Order of two Bloch levels at Z in a tetragonal lattice with space group P4̄b2

A particle in the infinite continuum has H = −∇² + V, with

V = −0.4 C₁ + 0.1 C₂ − 0.1 C₃
C₁ = cos z
C₂ = sin 2x sin y − sin x sin 2y
C₃ = cos 2x sin 2z − cos 2y sin 2z

The coordinates are the phases bᵢ·r of the cell's reciprocal basis, so ∇² = ∂x² + ∂y² + 0.25∂z², with energies in units of ħ²b₁²/2m. Reciprocal vectors G = (h, j, l) have integer entries, and |G|² = h² + j² + 0.25l².

At Bloch vector k = (0, 0, 1/2), sector A is even under (x, y, z) → (−x + π, y + π, z) and (−y + π, −x + π, −z). Sector B is even under (−x + π, y + π, z), and odd under (−y + π, −x + π, −z). Bound their lowest levels, E_A and E_B, and Δ = E_B − E_A.

Bounds are rounded outwards (lower ones down, upper ones up). Percentages and bounds on Δ come from the printed numbers.

Term by term V ≥ −(0.4×1 + 0.1×2 + 0.1×2) = −0.8, and subdividing the cell proves V ≥ v = −0.577.

Sector A has symmetrized waves of kinetic energy 0.0625, 0.5625, 1.5625, …, of which nine are needed.

function | kinetic energy t | mean square
f₁ = cos(z/2) | 0.0625 | 1/2
f₂ = cos(3z/2) | 0.5625 | 1/2
f₃ = cos(5z/2) | 1.5625 | 1/2
f₄ = cos 2x sin(z/2) − cos 2y sin(z/2) | 4.0625 | 1/2
f₅ = cos 2x sin(3z/2) − cos 2y sin(3z/2) | 4.5625 | 1/2
f₆ = sin 2x sin y cos(z/2) − sin x sin 2y cos(z/2) | 5.0625 | 1/4
f₇ = sin 2x sin y cos(3z/2) − sin x sin 2y cos(3z/2) | 5.5625 | 1/4
f₈ = cos 2x sin(5z/2) − cos 2y sin(5z/2) | 5.5625 | 1/2
f₉ = cos 2x sin(7z/2) − cos 2y sin(7z/2) | 7.0625 | 1/2

C₁f₁ = (1/2) f₁ + (1/2) f₂
C₂f₁ = f₆
C₃f₁ = (1/2) f₅ + (1/2) f₈
Vf₁ = −0.2 f₁ − 0.2 f₂ − 0.05 f₅ + 0.1 f₆ − 0.05 f₈
C₁f₂ = (1/2) f₁ + (1/2) f₃
C₂f₂ = f₇
C₃f₂ = (1/2) f₄ + (1/2) f₉
Vf₂ = −0.2 f₁ − 0.2 f₃ − 0.05 f₄ + 0.1 f₇ − 0.05 f₉

So f₁ has energy θ = 0.0625 − 0.2 = −0.1375, and squared couplings (after normalization) w₂ = 0.2² = 0.04, w₅ = 0.05² = 0.0025, w₆ = 0.1²/2 = 0.005 and w₈ = 0.05² = 0.0025. Orthogonal to f₁ and f₂, H ≥ t + v ≥ 1.5625 − 0.577 = 0.9855. So E = −0.196 is a lower bound if the Schur complement of H − E on f₁ and f₂ is nonnegative. Each other function lowers that by at most the product of its couplings over t + v − E, which leaves 1/2 × [[a, b], [b, c]], with
a = 0.0585 − 0.0025/4.1815 − 0.005/4.6815 − 0.0025/5.1815 ≥ 0.0563
c = 0.7585 − 0.04/1.1815 − 0.0025/3.6815 − 0.005/5.1815 − 0.0025/6.6815 ≥ 0.7226
b = −0.2
As a > 0 and ac ≥ b², E_A ≥ −0.196. From above, f₁ + u f₂ has energy (−0.1375 − 0.4 u + 0.5625 u²)/(1 + u²), and u = 0.27 gives E_A ≤ −0.190.

Sector B starts at t = 0.0625, 0.5625, 1.5625, …, of which nine are needed.

function | t | mean square
g₁ = sin(z/2) | 0.0625 | 1/2
g₂ = sin(3z/2) | 0.5625 | 1/2
g₃ = sin(5z/2) | 1.5625 | 1/2
g₄ = cos 2x cos(z/2) − cos 2y cos(z/2) | 4.0625 | 1/2
g₅ = cos 2x cos(3z/2) − cos 2y cos(3z/2) | 4.5625 | 1/2
g₆ = sin 2x sin y sin(z/2) − sin x sin 2y sin(z/2) | 5.0625 | 1/4
g₇ = sin 2x sin y sin(3z/2) − sin x sin 2y sin(3z/2) | 5.5625 | 1/4
g₈ = cos 2x cos(5z/2) − cos 2y cos(5z/2) | 5.5625 | 1/2
g₉ = cos 2x cos(7z/2) − cos 2y cos(7z/2) | 7.0625 | 1/2

C₁g₁ = −(1/2) g₁ + (1/2) g₂
C₂g₁ = g₆
C₃g₁ = (1/2) g₅ − (1/2) g₈
Vg₁ = 0.2 g₁ − 0.2 g₂ − 0.05 g₅ + 0.1 g₆ + 0.05 g₈
C₁g₂ = (1/2) g₁ + (1/2) g₃
C₂g₂ = g₇
C₃g₂ = (1/2) g₄ − (1/2) g₉
Vg₂ = −0.2 g₁ − 0.2 g₃ − 0.05 g₄ + 0.1 g₇ + 0.05 g₉

Here θ = 0.0625 + 0.2 = 0.2625, and w₂ = 0.2² = 0.04, w₅ = 0.05² = 0.0025, w₆ = 0.1²/2 = 0.005 and w₈ = 0.05² = 0.0025. Keeping g₁ and g₂, with E = 0.149 below 1.5625 − 0.577:
a = 0.1135 − 0.0025/3.8365 − 0.005/4.3365 − 0.0025/4.8365 ≥ 0.1111
c = 0.4135 − 0.04/0.8365 − 0.0025/3.3365 − 0.005/4.8365 − 0.0025/6.3365 ≥ 0.3635
b = −0.2
As a > 0 and ac ≥ b², E_B ≥ 0.149. From above, g₁ + u g₂ has energy (0.2625 − 0.4 u + 0.5625 u²)/(1 + u²), and u = 0.5 gives E_B ≤ 0.163.

So far 0.339 ≤ Δ ≤ 0.359, which already puts A lower. Now let P project on a sector's n functions of least kinetic energy, listed above or not. Ritz's upper bound ignores the rest. Schur's lower bound keeps the couplings to them, but lowers V to −0.577 among them. Aronszajn's lowers W = V + 0.577 ≥ 0 to WP(PWP)⁻¹PW, and also bounds the second level, which Temple's inequality needs.

sector | n | Ritz (upper) | Schur | Aronszajn | Temple | (upper − best lower)/splitting | time
A | 1 | −0.13 | −0.29 | −0.26 | −0.29 | 37% | 5 ms
A | 3 | −0.1921 | −0.1943 | −0.1943 | −0.2052 | 0.63% | 4 ms
A | 7 | −0.1921 | −0.1943 | −0.1943 | −0.2052 | 0.63% | 5 ms
A | 19 | −0.194133 | −0.194169 | −0.194169 | −0.194443 | 0.010% | 6 ms
A | 45 | −0.19416615 | −0.19416634 | −0.19416634 | −0.19416970 | 5.5×10⁻⁵% | 11 ms
B | 1 | 0.27 | −0.12 | −0.09 | −0.18 | 103% | 5 ms
B | 3 | 0.1566 | 0.1541 | 0.1541 | 0.1345 | 0.72% | 4 ms
B | 7 | 0.1565 | 0.1541 | 0.1541 | 0.1347 | 0.69% | 5 ms
B | 19 | 0.15450 | 0.15438 | 0.15438 | 0.15306 | 0.034% | 6 ms
B | 45 | 0.15439296 | 0.15439276 | 0.15439276 | 0.15438681 | 5.7×10⁻⁵% | 11 ms

Hence 0.34855891 ≤ Δ ≤ 0.34855930, and A is lower. Among all the levels at this k (uncertified), E_A is band 1 and E_B is band 2.

First-order perturbation theory gives Δ = 0.4. Second order gives −0.1375 − 0.04/0.5 − 0.0025/4.5 − 0.005/5 − 0.0025/5.5 ≈ −0.2195 for A, which is provably too low, by about 7.3% of |Δ|. For B it gives 0.2625 − 0.04/0.5 − 0.0025/4.5 − 0.005/5 − 0.0025/5.5 ≈ 0.1805, which is provably too high, by about 7.5% of |Δ|.

Against E_A ≈ −0.194166, at n = 7 the Ritz value, −0.192166, is 0.002000 too high and the Schur bound, −0.194294, is 0.000128 too low. The omitted part of the state has mean kinetic energy 5.0 and mean potential −0.29 (uncertified), where the bound assumes −0.577. Giving every omitted function the least of their kinetic energies, 4.0625, makes the Schur bound −0.194871, which multiplies its error by 5.5. Using the floor −0.8 instead makes the Schur bound −0.194402, which multiplies its error by 1.8.